Handy–Bessis bounds for a superconducting island with Josephson energy −25 cos φ − 0.4 cos 2φ + 1.2 sin 2φ − 1.6 sin 3φ

A superconducting island has H = 4n² + V in units of its charging energy e²/2C, with V = −25 cos φ − 0.4 cos 2φ + 1.2 sin 2φ − 1.6 sin 3φ. The phase φ has period 2π, and n = −i d/dφ counts Cooper pairs, with no cut-off. V has a local minimum of −25.5 at φ ≈ 0.0857; a local maximum of 25.5 at φ ≈ −2.90. Bound the lowest level, E₀.

Bounds, including derived ones, are rounded outwards (lower ones down, upper ones up). Widths come from the printed numbers.

The lowest state has no node, so cₜ = ∫ψ cos tφ dφ and sₜ = ∫ψ sin tφ dφ are the moments of a positive measure. For a test function h, (H − E)h = R with
  R = −4h″ + (−25 cos φ − 0.4 cos 2φ + 1.2 sin 2φ − 1.6 sin 3φ − E)h.
At E = E₀, ∫Rψ dφ = 0. Taking h = cos tφ and sin tφ gives
  −0.2cₜ₊₂ − 12.5cₜ₊₁ + [4t² − E]cₜ − 12.5cₜ₋₁ − 0.2cₜ₋₂ − 0.8sₜ₊₃ + 0.6sₜ₊₂ − 0.6sₜ₋₂ + 0.8sₜ₋₃ = 0
  0.8cₜ₊₃ − 0.6cₜ₊₂ + 0.6cₜ₋₂ − 0.8cₜ₋₃ − 0.2sₜ₊₂ − 12.5sₜ₊₁ + [4t² − E]sₜ − 12.5sₜ₋₁ − 0.2sₜ₋₂ = 0
With c₀ = 1, in terms of E, c₁, s₁, c₂, s₂ and c₃,
  s₃ = −0.625E − 15.625c₁ − 0.25c₂ + 0.75s₂
  c₄ = (−5E − 149c₁ − 168s₁ + 40Es₁ + 30c₂ + 506s₂ + 24c₃)/32
  s₄ = (−500 − 15E − 223c₁ − 40Ec₁ + 24s₁ − 506c₂ − 14s₂ − 8c₃)/32
  c₅ = (−149 − 320E − 7948c₁ − 10Ec₁ + 380s₁ + 30Es₁ − 229c₂ + 111s₂ + 40Es₂ + 16c₃)/32
  s₅ = (−383 − 10E − 630c₁ − 30Ec₁ + 28s₁ − 10Es₁ + 253c₂ − 40Ec₂ − 137s₂ − 512c₃)/32

Their Toeplitz matrix must be positive. Where that fails, some h has R > 0, which the integral above forbids at E₀. At E = −19.3,
  h = 10 + 8 cos φ + 2 sin φ + 5 cos 2φ − sin 2φ + cos 3φ + sin 3φ
  h″ = −8 cos φ − 2 sin φ − 20 cos 2φ + 4 sin 2φ − 9 cos 3φ − 9 sin 3φ
  R = 90.6 − 125.3 cos φ + 59.5 sin φ + 58.4 cos 2φ − 67.2 sin 2φ − 10 cos 3φ + 56.2 sin 3φ − 11.3 cos 4φ − 15.7 sin 4φ − 1.6 cos 5φ − 3.6 sin 5φ + 0.8 cos 6φ − 0.8 sin 6φ
R is positive, with minimum 1.4 at φ ≈ −0.0515. As h > 0 too, the local energy E + R/h exceeds E, and E₀ > −19.3 (Barta).
At E = −17.5,
  h = −2.7 − 8 cos φ − 2 cos 2φ + 0.4 sin 2φ − cos 3φ − 0.3 sin 3φ
  h″ = 8 cos φ + 8 cos 2φ − 1.6 sin 2φ + 9 cos 3φ + 2.7 sin 3φ
  R = 53.63 − 78.2 cos φ − 7.54 sin φ + 46.58 cos 2φ + 20.31 sin 2φ − 26.9 cos 3φ − 21.53 sin 3φ + 12.66 cos 4φ + 8.87 sin 4φ + 0.7 cos 5φ + 1.06 sin 5φ − 0.24 cos 6φ + 0.8 sin 6φ
R is positive, with minimum 1.3 at φ ≈ 0.677. Here h changes sign at φ ≈ −1.76 and 1.68. Kept only where h < 0, so that hR < 0, the test function is a trial state of energy below E, so E₀ < −17.5.
The table has the best bounds found as more moments are used, each with an exactly checked h. Diagonalization guides the search for E. The interval's width is relative to the first excitation energy, E₁ − E₀ ≈ 13.3.

moments up to | matrix size | E₀ | width | seconds
harmonic 4 | 5 | [−23.6, 0.7] | 1.8 | 0.03
harmonic 6 | 7 | [−19.1, −17.8] | 0.098 | 0.04
harmonic 8 | 9 | [−18.450, −18.379] | 0.0053 | 0.05
harmonic 10 | 11 | [−18.4160, −18.4137] | 1.7×10⁻⁴ | 0.07
harmonic 12 | 13 | [−18.414920, −18.414869] | 3.8×10⁻⁶ | 0.09
harmonic 14 | 15 | [−18.4148951, −18.4148941] | 7.5×10⁻⁸ | 0.1

Let E* be the lowest level for V = −12.5 cos φ − 0.4 cos 2φ + 1.2 sin 2φ − 1.6 sin 3φ. With test functions h,
  R = −4h″ + (−12.5 cos φ − 0.4 cos 2φ + 1.2 sin 2φ − 1.6 sin 3φ − E)h
  −0.2cₜ₊₂ − 6.25cₜ₊₁ + [4t² − E]cₜ − 6.25cₜ₋₁ − 0.2cₜ₋₂ − 0.8sₜ₊₃ + 0.6sₜ₊₂ − 0.6sₜ₋₂ + 0.8sₜ₋₃ = 0
  0.8cₜ₊₃ − 0.6cₜ₊₂ + 0.6cₜ₋₂ − 0.8cₜ₋₃ − 0.2sₜ₊₂ − 6.25sₜ₊₁ + [4t² − E]sₜ − 6.25sₜ₋₁ − 0.2sₜ₋₂ = 0
  s₃ = (−10E − 125c₁ − 4c₂ + 12s₂)/16
  c₄ = (−10E − 173c₁ − 336s₁ + 80Es₁ + 60c₂ + 512s₂ + 48c₃)/64
  s₄ = (−500 − 30E − 71c₁ − 80Ec₁ + 48s₁ − 512c₂ − 28s₂ − 16c₃)/64
At E = −8.6,
  h = 57 + 40 cos φ + 5 sin φ + 20 cos 2φ − 3 sin 2φ + cos 3φ + 3 sin 3φ
  h″ = −40 cos φ − 5 sin φ − 80 cos 2φ + 12 sin 2φ − 9 cos 3φ − 27 sin 3φ
  R = 232 − 334.5 cos φ + 89.55 sin φ + 208.95 cos 2φ − 87.4 sin 2φ − 91.4 cos 3φ + 84.35 sin 3φ − 4.45 cos 4φ − 38.15 sin 4φ − 4.4 cos 5φ − 16 sin 5φ + 2.4 cos 6φ − 0.8 sin 6φ
R is positive, with minimum 2.4 at φ ≈ 1.52. Also h > 0, so E* > −8.6.
At E = −7.2,
  h = −20 − 31 cos φ + 5 sin φ − 10 cos 2φ + sin 2φ − cos 3φ − sin 3φ
  h″ = 31 cos φ − 5 sin φ + 40 cos 2φ − 4 sin 2φ + 9 cos 3φ + 9 sin 3φ
  R = 53.15 − 26.7 cos φ + 40.95 sin φ − 28 cos 2φ − sin 2φ + 22.5 cos 3φ − 37.05 sin 3φ + 11.65 cos 4φ + 24.85 sin 4φ + 1.6 cos 5φ + 7.6 sin 5φ − 0.8 cos 6φ + 0.8 sin 6φ
R is positive, with minimum 1.1 at φ ≈ 0.773. Here h changes sign at φ ≈ −2.42 and 1.76, so E* < −7.2.
Moments up to harmonic 14 put E* in [−7.9482365, −7.9482357], and E* − E₀ in [10.4666576, 10.4666594].